Ground-state bootstrap of a loop of three Josephson junctions

Superconducting islands 1 and 2 and the ground, 0, are joined by the junctions 1–0, 1–2 (area 0.5) and 2–0 (area 2, two pairs at a time). A junction of the default area, 1, has capacitance C and Josephson energy 15, in units of e²/2C. A further capacitance C joins each of 1–0 and 2–0. H = 4nᵀc⁻¹n + V, where c is the capacitance matrix in units of C, nⱼ = −i ∂/∂φⱼ counts Cooper pairs, with no cut-off, and
  V = −15 cos φ₁ − 7.5 cos(φ₁ − φ₂) − 30 cos 2φ₂.
Bound the ground energy E₀ on both sides.

Bounds, including derived ones, are rounded outwards (lower ones down, upper ones up). Gaps and growth factors come from the printed numbers.

Here c = [2.5, −0.5; −0.5, 3.5], so the charging energy is (28n₁² + 8n₁n₂ + 20n₂²)/17. The ground state is invariant under (φ₁, φ₂) → (−φ₁, −φ₂). For an angle θ, write i[H, θ] = 2κm with [θ, m] = i, and V′ = i[m, V]. The stationarity of m sin tθ is the recursion 2κt⟨m cos tθ m⟩ = ⟨V′ sin tθ⟩ − ½κt³⟨cos tθ⟩. For instance, at t = 1:
  θ = φ₁: κ = 28/17, m = (7n₁ + n₂)/7, V′ = (105 sin φ₁ + 45 sin(φ₁ − φ₂) + 60 sin 2φ₂)/7
    ⟨m cos θ m⟩ = (1785 − 196⟨cos φ₁⟩ + 765⟨cos φ₂⟩ − 1785⟨cos 2φ₁⟩ − 765⟨cos(2φ₁ − φ₂)⟩ − 1020⟨cos(φ₁ + 2φ₂)⟩ + 1020⟨cos(φ₁ − 2φ₂)⟩)/784
  θ = φ₁ − φ₂: κ = 40/17, m = 0.6n₁ − 0.4n₂, V′ = 9 sin φ₁ + 7.5 sin(φ₁ − φ₂) − 24 sin 2φ₂
    ⟨m cos θ m⟩ = (255 + 306⟨cos φ₂⟩ + 816⟨cos(φ₁ + φ₂)⟩ − 80⟨cos(φ₁ − φ₂)⟩ − 306⟨cos(2φ₁ − φ₂)⟩ − 255⟨cos(2φ₁ − 2φ₂)⟩ − 816⟨cos(φ₁ − 3φ₂)⟩)/320
  θ = 2φ₂: κ = 80/17, m = 0.1n₁ + 0.5n₂, V′ = 1.5 sin φ₁ − 3 sin(φ₁ − φ₂) + 30 sin 2φ₂
    ⟨m cos θ m⟩ = (1020 + 102⟨cos(φ₁ + φ₂)⟩ − 160⟨cos 2φ₂⟩ − 51⟨cos(φ₁ + 2φ₂)⟩ + 51⟨cos(φ₁ − 2φ₂)⟩ − 102⟨cos(φ₁ − 3φ₂)⟩ − 1020⟨cos 4φ₂⟩)/640

For a real periodic F, H is the local energy ε = (H exp F)/exp F plus a positive form in the operators ∂ⱼ − ∂ⱼF. Take
  F = 1.9 cos φ₁ + 0.6 cos(φ₁ − φ₂) + 1.6 cos 2φ₂
  ∂₁F = −1.9 sin φ₁ − 0.6 sin(φ₁ − φ₂)
  ∂₂F = 0.6 sin(φ₁ − φ₂) − 3.2 sin 2φ₂
  ε = (−8007 − 10090 cos φ₁ − 1368 cos φ₂ + 2527 cos 2φ₁ − 1536 cos(φ₁ + φ₂) − 5175 cos(φ₁ − φ₂) − 19100 cos 2φ₂ + 1368 cos(2φ₁ − φ₂) + 1216 cos(φ₁ + 2φ₂) − 1216 cos(φ₁ − 2φ₂) + 360 cos(2φ₁ − 2φ₂) + 1536 cos(φ₁ − 3φ₂) + 5120 cos 4φ₂)/850
A sum of squares proves ε ≥ −40.86, so E₀ ≥ −40.86. With more harmonics,
  F = 2.5 cos φ₁ − 0.14 cos 2φ₁ − 0.03 cos(φ₁ + φ₂) + 0.64 cos(φ₁ − φ₂) + 2.08 cos 2φ₂ − 0.01 cos(φ₁ − 3φ₂) − 0.11 cos 4φ₂
  ε = (−679540 − 413500 cos φ₁ − 90000 cos φ₂ + 179166 cos 2φ₁ − 100560 cos(φ₁ + φ₂) − 242110 cos(φ₁ − φ₂) − 765944 cos 2φ₂ − 49000 cos 3φ₁ − 6000 cos(2φ₁ + φ₂) + 96000 cos(2φ₁ − φ₂) + 104000 cos(φ₁ + 2φ₂) − 104000 cos(φ₁ − 2φ₂) + 1000 cos 3φ₂ + 2744 cos 4φ₁ + 672 cos(3φ₁ + φ₂) − 10752 cos(3φ₁ − φ₂) − 11585 cos(2φ₁ + 2φ₂) + 32098 cos(2φ₁ − 2φ₂) + 3664 cos(φ₁ + 3φ₂) + 101104 cos(φ₁ − 3φ₂) + 344670 cos 4φ₂ − 1000 cos(2φ₁ − 3φ₂) − 11000 cos(φ₁ + 4φ₂) + 11000 cos(φ₁ − 4φ₂) + 112 cos(3φ₁ − 3φ₂) + 1232 cos(2φ₁ + 4φ₂) − 2384 cos(2φ₁ − 4φ₂) + 792 cos(φ₁ + 5φ₂) − 17088 cos(φ₁ − 5φ₂) − 91520 cos 6φ₂ + 23 cos(2φ₁ − 6φ₂) + 616 cos(φ₁ − 7φ₂) + 4840 cos 8φ₂)/42500
Now ε ≥ −40.3, so E₀ ≥ −40.3.

At level L, an operator O combines products of up to L of V's exponentials, and of up to L − 1 with one nⱼ. Every state has ⟨O†O⟩ ≥ 0, and the ground state is stationary and has ⟨O†[H, O]⟩ ≥ 0 too. The least and greatest ⟨H⟩ that they allow bound E₀, by exactly checked semidefinite duals. The gap is from the lower bound to the best trial energy, relative to the zero-point energy, E₀ − min V ≈ 12.4.

L | operators | lower, from ⟨O†O⟩ alone | lower | upper | gap | seconds
1 | 9 | −40.85 | −40.76 | none | 0.054 | 0.05
2 | 39 | −40.0907 | −40.08780 | −26.3 | 4.3×10⁻⁵ | 0.6
3 | 103 | −40.08746 | −40.0872716 | −27.2 | 4.6×10⁻⁷ | 17

Trial states give E₀ ≤ −39.95 (a product state) and E₀ ≤ −40.0872659 (all |nⱼ| ≤ 15). With constraints left out at level 2:

restriction | lower | distance from the best trial energy grows by
no exponential multiplies an nⱼ | −40.111 | ×44
only multiples of one term's angle | −40.0908 | ×6.6
⟨O†[H, O]⟩ ≥ 0 only at level 1, stationarity kept | −40.0906 | ×6.2
no new operator uses φ₁ | −40.0927 | ×10
no new operator uses φ₁ − φ₂ | −40.0918 | ×8.5

The constraints bound other means too. The last two columns are uncertified.

mean of | certified at level 2, with ⟨H⟩ ≤ the trial energy | an optimum of ⟨O†O⟩ ≥ 0 at level 1 | product state
cos φ₁ | [0.90318, 0.90327] | 0.90 | 0.90
cos(φ₁ − φ₂) | [0.88616, 0.88630] | 0.89 | 0.87
cos 2φ₂ | [0.86276, 0.86282] | 0.86 | 0.86
n₁² | [1.25405, 1.25486] | 1.13 | 1.23
n₁n₂ | [−0.30541, −0.30504] | −0.27 | 0 within 10⁻⁴
n₂² | [3.45846, 3.45936] | 3.00 | 3.42

O = −sin φ₁ − 0.2 sin(φ₁ − φ₂) has zero mean, ⟨O[H, O]⟩ ≤ 1.909 and ⟨O²⟩ ≥ 0.234, so E₁ − E₀ ≤ 8.159 (diagonalization gives 8.010). The harmonic approximation min V + ½Σω, with min V ≈ −52.5 and ω ≈ 8.47, 17.19, gives −39.67, which is provably too high.